A moment bootstrap for the extended Hubbard model of poly(p-phenylene vinylene)

An infinite chain of C8H6 units is modelled by one π orbital on each of the sites A, B, C, D, E, F, G, L (carbon). Each cell's bonds, with the far end's cell offset in brackets, are of four types:
  α: G–L, with t = 2.6
  β: A–B, A–F, C–D, D–E, with t = 2.4
  γ: B–C, E–F, with t = 2.4
  δ: D–G, L–A(1), with t = 2.2
Coordination numbers are 3 for A and D, and 2 for B, C, E, F, G and L.

  H = Σ_bonds [−t T_ij + V q_i q_j] + Σ_sites (U/2) q_i²,

with T_ij = Σ_σ (c†_iσ c_jσ + h.c.) and q_i = n_i − 1. Here V = 4 and U = 10. Energies are in eV. There is n = 1 electron per site, and e is the ground-state energy per site. Which families of operators raise the lower bound on e most?

Bounds on e are rounded outwards (lower ones down, upper ones up). Gaps and percentages come from the rounded bounds.

For any operators O_a, the matrix ⟨O_a† O_b⟩ is positive semidefinite. The expectation values (moments) of a ground state averaged over the symmetries of H, particle–hole included, obey this. So the least energy of all symmetric moments that do, and that have the given density, is a lower bound, which a sum of squares certifies. Sites are named by position, so B1 is site B of cell 1. The equations of motion
  [c↑(A1), H] = −2.2 c↑(L0) + 10(n↓(A1) − ½) c↑(A1) − 2.4 [c↑(B1) + c↑(F1)] + 4 [q(L0) + q(B1) + q(F1)] c↑(A1),
  [c↑(B0), H] = −2.4 [c↑(A0) + c↑(C0)] + 10(n↓(B0) − ½) c↑(B0) + 4 [q(A0) + q(C0)] c↑(B0),
  [c↑(G0), H] = −2.2 c↑(D0) + 10(n↓(G0) − ½) c↑(G0) − 2.6 c↑(L0) + 4 [q(D0) + q(L0)] c↑(G0)
suggest which O to try.

Positive density matrices on single bonds, kept throughout, give e ≥ −5.1059. At that optimum the amplitudes g = ⟨c†_i↑ c_j↑⟩ around site A have Σg² = 3 × 0.49946² ≈ 0.748, above Pauli's limit ⟨n↑⟩(1 − ⟨n↑⟩) = 0.500 × 0.500 ≈ 0.250. Operators are taken from windows: those of radius 0 to 4, counted in bonds, around the site B0 hold 1, 3, 6, 9 and 11 sites. Taking as O every c_i and c†_i in the largest window gives −3.1955. That optimum has Σg² = 2 × 0.2782² + 0.2681² ≈ 0.227. The site is empty, spin up, spin down or doubly occupied with probabilities 0.079, 0.421, 0.421 and 0.079, for which Cauchy–Schwarz allows 0.421(√0.079 + √0.079)² ≈ 0.133, so no state has these moments. Adding b_iσ = (2n_i,−σ − 1)c_iσ gives −3.0473. With windows of radius 0, 1, 2, 3 and 4 this bound is −5.1059, −4.1904, −3.3119, −3.0850 and −3.0473.

Upper bounds come from trial states. Uncorrelated sites, filled at random so as to minimize just the on-site terms, have energy 0. A Hartree–Fock state (local spins up to 0.28, hardly any net spin) gives e ≤ −1.7008. Matrix-product states of bond dimension 16, 40 and 100 give e ≤ −1.9503, −1.9902 and −1.9943. A gap is the distance from a lower bound to −1.9943, relative to the energy 1.9943 gained over the uncorrelated sites.

Each round now tries every remaining family and keeps the best. One-site operators fill the window of radius 4, and the others that of radius 3, which has 9 bonds. Here a pair i, j is a bond; a triple i, j, k is any three connected sites; l is two bonds from i; ñ_i = n_i − 1; S is the spin. Adjoints and all spin components are included. The 3-site ρ is the density matrix of the sites A0 B0 F0, A0 B0 C0, D0 G0 L0 and C0 D0 G0. A ground state also has ⟨[H, O]⟩ = 0, which is tried for number-conserving O of low degree whose equation needs no new moments. Trials above a size limit were skipped. Each entry is the rise of the rounded lower bound, in percent of the distance 1.0530 from −3.0473 to the upper bound, and 0 stands for anything under 0.05.
family | new moments at first | round 1 | round 2 | round 3 | round 4 | round 5
{n_i, n_i², S_i, c†_i c_j} | 145 | 73.8 | 2.8 | 2.3 | 0 | 0
{c_i c_i, c_i c_j} | 50 | 0 | 0 | 1.3 | 0.1 | 0
ñ_i c_j | 87 | 74.9 | kept | kept | kept | kept
S_i c_j | 108 | 25.5 | 6.0 | 7.7 | kept | kept
c†_i c_j c_j | 84 | 6.9 | 4.2 | 4.0 | 1.6 | kept
c†_i c_j c_k | 452 | 13.0 | 8.4 | kept | kept | kept
ñ_i ñ_j c_k | 293 | 0 | 1.2 | 0.1 | not tried | not tried
c_i c_l | 48 | 0 | 0 | 0 | 0 | 0
S_i c_l | 146 | 0.1 | 1.4 | 4.0 | 0.9 | not tried
3-site ρ | 140 | 52.7 | 3.5 | 2.9 | 0.4 | 0.1
⟨[H, O]⟩ = 0 | 0 | no equations | 0.5 | 3.1 | 0.4 | 0.3
Once c†_i c_j c_k is in, the gain from ⟨[H, O]⟩ = 0 grows from 0.5% to 3.1%. Once c†_i c_j c_k is in, the gain from S_i c_l grows from 1.4% to 4.0%. Most of what {n_i, n_i², S_i, c†_i c_j} offered in round 1 is also supplied by ñ_i c_j. Most of what 3-site ρ offered in round 1 is also supplied by ñ_i c_j.

In the ladder each row adds to those above it. The last columns are some uncertified means at one optimum. Sums and limits use their unrounded values.
added | moments | largest matrix | seconds for this solve alone | lower bound | gap | q_i² on B, C, E and F | T_ij on β | q_i q_j on β | T_ij on γ | T_ij on δ | Σg² | its Cauchy–Schwarz limit
bonds only | 27 | 4 | <0.1 | −5.1059 | 156% | 0.477 | 1.998 | −0.477 | 1.998 | 1.998 | 0.748 | 0.249
c_i | 37 | 11 | <0.1 | −3.1955 | 60% | 0.158 | 1.113 | −0.158 | 1.459 | 1.072 | 0.227 | 0.133
b_i | 66 | 22 | <0.1 | −3.0473 | 53% | 0.455 | 1.168 | −0.455 | 1.418 | 0.895 | 0.221 | 0.248
ñ_i c_j | 153 | 40 | 0.1 | −2.2584 | 13% | 0.346 | 1.035 | −0.243 | 1.270 | 0.856 | 0.180 | 0.241
c†_i c_j c_k | 724 | 106 | 2 | −2.1703 | 8.8% | 0.336 | 1.044 | −0.208 | 1.273 | 0.856 | 0.182 | 0.239
S_i c_j | 1003 | 124 | 4 | −2.0892 | 4.8% | 0.342 | 1.055 | −0.191 | 1.281 | 0.814 | 0.181 | 0.237
c†_i c_j c_j | 1248 | 142 | 6 | −2.0723 | 3.9% | 0.346 | 1.065 | −0.193 | 1.275 | 0.788 | 0.181 | 0.239
⟨[H, O]⟩ = 0 | 1248 | 142 | 6 | −2.0695 | 3.8% | 0.348 | 1.071 | −0.190 | 1.295 | 0.788 | 0.182 | 0.239
A spin with three neighbours has Σ_j S_i·S_j ≥ −1.25. In the row 'c†_i c_j c_k', site A holds a spin with probability 0.606, which allows −0.758, yet the sum is −0.812. The later rows respect this to 0.01 at that site.

From the bound −2.0695 after round 5, leaving out ñ_i c_j costs 0.6235; c_i costs 0.1888; b_i costs 0.1219; c†_i c_j c_k costs 0.0861; S_i c_j costs 0.0459; c†_i c_j c_j costs 0.0152; ⟨[H, O]⟩ = 0 costs 0.0028.

The gap 0.0752 of the best bound splits among the terms of H by the difference of their uncertified means:
term | coefficient per site | mean in the bound | in the best trial state | part of the gap
q_i² on A and D | 1.25 | 0.3965 | 0.3808 | −0.020
q_i² on B, C, E and F | 2.5 | 0.3478 | 0.3513 | 0.009
q_i² on G and L | 1.25 | 0.3354 | 0.3165 | −0.024
T_ij on α bonds | −0.325 | 1.5154 | 1.6123 | −0.031
q_i q_j on α bonds | 0.5 | −0.2474 | −0.2495 | −0.001
T_ij on β bonds | −1.2 | 1.0710 | 1.1454 | −0.089
q_i q_j on β bonds | 2 | −0.1898 | −0.1842 | 0.011
T_ij on γ bonds | −0.6 | 1.2948 | 1.2413 | 0.032
q_i q_j on γ bonds | 1 | −0.2116 | −0.1958 | 0.016
T_ij on δ bonds | −0.55 | 0.7877 | 0.5833 | 0.112
q_i q_j on δ bonds | 1 | −0.1511 | −0.0913 | 0.060

Result: −2.0695 ≤ e ≤ −1.9943 eV, a gap of 3.8%. The best mean-field energy found, −1.7008, is too high by 0.2935 to 0.3687.